Cluster expansion of a lattice gas on the bcc lattice: how to share the energy among clusters

The infinite bcc lattice consists of the integer points (x, y, z) with all three coordinates even or all odd, with metric R² = x² + y² + z². Each site has an occupation n = 0 or 1, and H = Σ V nᵢnⱼ + Σ W nᵢnⱼnₖ + Σ Y nᵢnⱼnₖnₗ − Σ μ nᵢ, counting each pair once, with couplings labelled by symmetry class. W acts on every image of the triangle (0,0,0), (2,0,0), (1,1,1) (12 per site). Y acts on every image of the tetrahedron (0,0,0), (2,0,0), (1,−1,1), (1,1,1) (6 per site).

class | R² | example | pairs per site
1 | 3 | (0,0,0) to (1,1,1) | 4

Bound the ground-state energy per site, E₀, for (V₁, W, Y, μ) = (3, −1, 1, 3), (−3, 1, 1, 5) and (6, 3, −2, 113).

With spatial averages θ = ⟨n⟩, P = ⟨nᵢnⱼ⟩, T = ⟨nᵢnⱼnₖ⟩ and U = ⟨nᵢnⱼnₖnₗ⟩, the energy per site is E = 4V₁P₁ + 12WT + 6YU − μθ. If a cluster's energy ε averages to E over its symmetry images, then E₀ ≥ min ε. Equal shares divide each coefficient by the number of such terms in the cluster. Optimized shares, from a linear program, move weight between terms that are congruent under the lattice's symmetries. Consistent marginals also allow differences of congruent products that are not in H, which average to zero too. Every bound is checked exactly on all states. The clusters need not be nested, and a site's letter also stands for its value.

sites | cluster | terms in θ, P₁, T, U | states up to symmetry
6 | a (1,1,−1), b (0,0,0), c (2,0,0), d (0,2,0), e (2,2,0), f (1,1,1) | 6, 8, 12, 4 | 18
8 | a (1,1,−1), b (0,0,0), c (2,0,0), d (0,2,0), e (1,−1,1), f (−1,1,1), g (1,1,1), k (0,0,2) | 8, 13, 18, 6 | 46
9 | a (0,−2,0), b (−2,0,0), c (0,0,0), d (2,0,0), e (0,2,0), f (−1,−1,1), g (1,−1,1), k (−1,1,1), l (1,1,1) | 9, 12, 16, 4 | 102
10 | a (1,−1,−1), b (1,1,−1), c (0,0,0), d (2,0,0), e (0,2,0), f (2,2,0), g (1,−1,1), k (1,1,1), l (0,0,2), m (2,0,2) | 10, 16, 28, 10 | 336
13 | a (0,0,0), b (2,0,0), c (0,2,0), d (2,2,0), e (1,−1,1), f (−1,1,1), g (1,1,1), k (3,1,1), l (1,3,1), m (0,0,2), o (2,0,2), p (0,2,2), r (2,2,2) | 13, 24, 44, 16 | 708

The 6-site cluster can be checked by hand. The table below lists its states up to symmetry, with their sums of the terms in θ, P₁, T, U, and their energies.
For (3, −1, 1, 3), equal shares for (θ, P₁, T, U) are (−1/2, 3/2, −1, 3/2), which gives ε₁ ≥ −2. Adding −(1/4)(a + f) + (1/8)(b + c + d + e), which averages to 0, gives ε₁′ ≥ −3/2.
For (−3, 1, 1, 5), equal shares are (−5/6, −3/2, 1, 3/2), which gives ε₂ ≥ −22/3. Adding −(7/48)(abc + abd + ace + ade + bcf + bdf + cef + def) + (7/24)(abf + acf + adf + aef), which averages to 0, gives ε₂′ ≥ −27/4.
For (6, 3, −2, 113), equal shares are (−113/6, 3, 3, −3), which gives ε₃ ≥ −226/3. Adding −(31/6)(a + f) + (31/12)(b + c + d + e), which averages to 0, gives ε₃′ ≥ −65.

abcdef | sums of its terms | 2ε₁ | 8ε₁′ | 6ε₂ | 48ε₂′ | 6ε₃ | 4ε₃′
000000 | 0, 0, 0, 0 | 0 | 0 | 0 | 0 | 0 | 0
000001 | 1, 0, 0, 0 | −1 | −6 | −5 | −40 | −113 | −96
000010 | 1, 0, 0, 0 | −1 | −3 | −5 | −40 | −113 | −65
000011 | 2, 1, 0, 0 | 1 | 3 | −19 | −152 | −208 | −149
000110 | 2, 0, 0, 0 | −2 | −6 | −10 | −80 | −226 | −130
000111 | 3, 2, 1, 0 | 1 | 4 | −27 | −223 | −285 | −190
001100 | 2, 0, 0, 0 | −2 | −6 | −10 | −80 | −226 | −130
001101 | 3, 2, 0, 0 | 3 | 12 | −33 | −264 | −303 | −202
001110 | 3, 0, 0, 0 | −3 | −9 | −15 | −120 | −339 | −195
001111 | 4, 3, 2, 0 | 1 | 5 | −35 | −294 | −362 | −231
011110 | 4, 0, 0, 0 | −4 | −12 | −20 | −160 | −452 | −260
011111 | 5, 4, 4, 0 | −1 | −2 | −37 | −324 | −421 | −260
100001 | 2, 0, 0, 0 | −2 | −12 | −10 | −80 | −226 | −192
100011 | 3, 2, 1, 0 | 1 | 1 | −27 | −202 | −285 | −221
100111 | 4, 4, 4, 1 | 3 | 10 | −23 | −170 | −326 | −238
101101 | 4, 4, 2, 0 | 4 | 14 | −44 | −324 | −344 | −250
101111 | 5, 6, 7, 2 | 5 | 19 | −19 | −138 | −367 | −255
111111 | 6, 8, 12, 4 | 6 | 24 | 6 | 48 | −390 | −260

For (3, −1, 1, 3), take particles only where x ≡ 0 mod 2 (2-site cell, B2 order). Its moments (θ, P₁, T, U) are (1/2, 0, 0, 0), so E₀ ≤ −3/2. The table gives a lowest state of each cluster under equal shares, and its lower bounds. Gaps, in brackets, are relative to the ordering energy (a uniformly random configuration’s energy minus this one’s), 3/8 + 3/2 = 15/8. Consistent marginals gain nothing over optimized shares on these clusters. An entry “same” repeats the bound to its left.

sites | lowest state | equal | optimized
6 | 011110 | −2 (27%) | −3/2
8 | 01110001 | −3/2 | same
9 | 111110000 | −5/3 (8.9%) | −3/2
10 | 0011110011 | −9/5 (16%) | −3/2
13 | 1111000001111 | −24/13 (18%) | −3/2

So E₀ = −3/2. On 6 sites equal shares pick 011110, which, averaged over the cluster's symmetries, gives ⟨b⟩ = 1 but ⟨a⟩ = 0, although these are congruent.

For (−3, 1, 1, 5), take vacancies only where x + y + z ≡ 0 mod 4 (4-site cell, D0₃ order). Its moments are (3/4, 1/2, 1/4, 0), so E₀ ≤ −27/4. Gaps, in brackets, are relative to the ordering energy, −29/8 + 27/4 = 25/8. Consistent marginals gain nothing over optimized shares on these clusters.

sites | lowest state | equal | optimized
6 | 101101 | −22/3 (19%) | −27/4
8 | 10111101 | −483/52 (81%) | −27/4
9 | 110111111 | −85/9 (86%) | −27/4
10 | 1101101110 | −97/14 (5.7%) | −27/4
13 | 1111110111111 | −1180/143 (48%) | −27/4

So E₀ = −27/4. On 6 sites equal shares pick 101101, which gives ⟨abf⟩ = 1/2 but ⟨abc⟩ = 0.

For (6, 3, −2, 113), take the full lattice. Its moments are (1, 1, 1, 1), so E₀ ≤ −65. Gaps, in brackets, are relative to the ordering energy, −187/4 + 65 = 73/4. Consistent marginals gain nothing over optimized shares on these clusters.

sites | lowest state | equal | optimized
6 | 011110 | −226/3 (57%) | −65
8 | 10111101 | −3831/52 (48%) | −65
9 | 110111111 | −679/9 (57%) | −65
10 | 1011110011 | −5237/70 (54%) | −65
13 | 1111110111111 | −10756/143 (56%) | −65

So E₀ = −65.

The linear programs for the two largest clusters took 0.2 s on 10 sites and 0.5 s on 13 sites.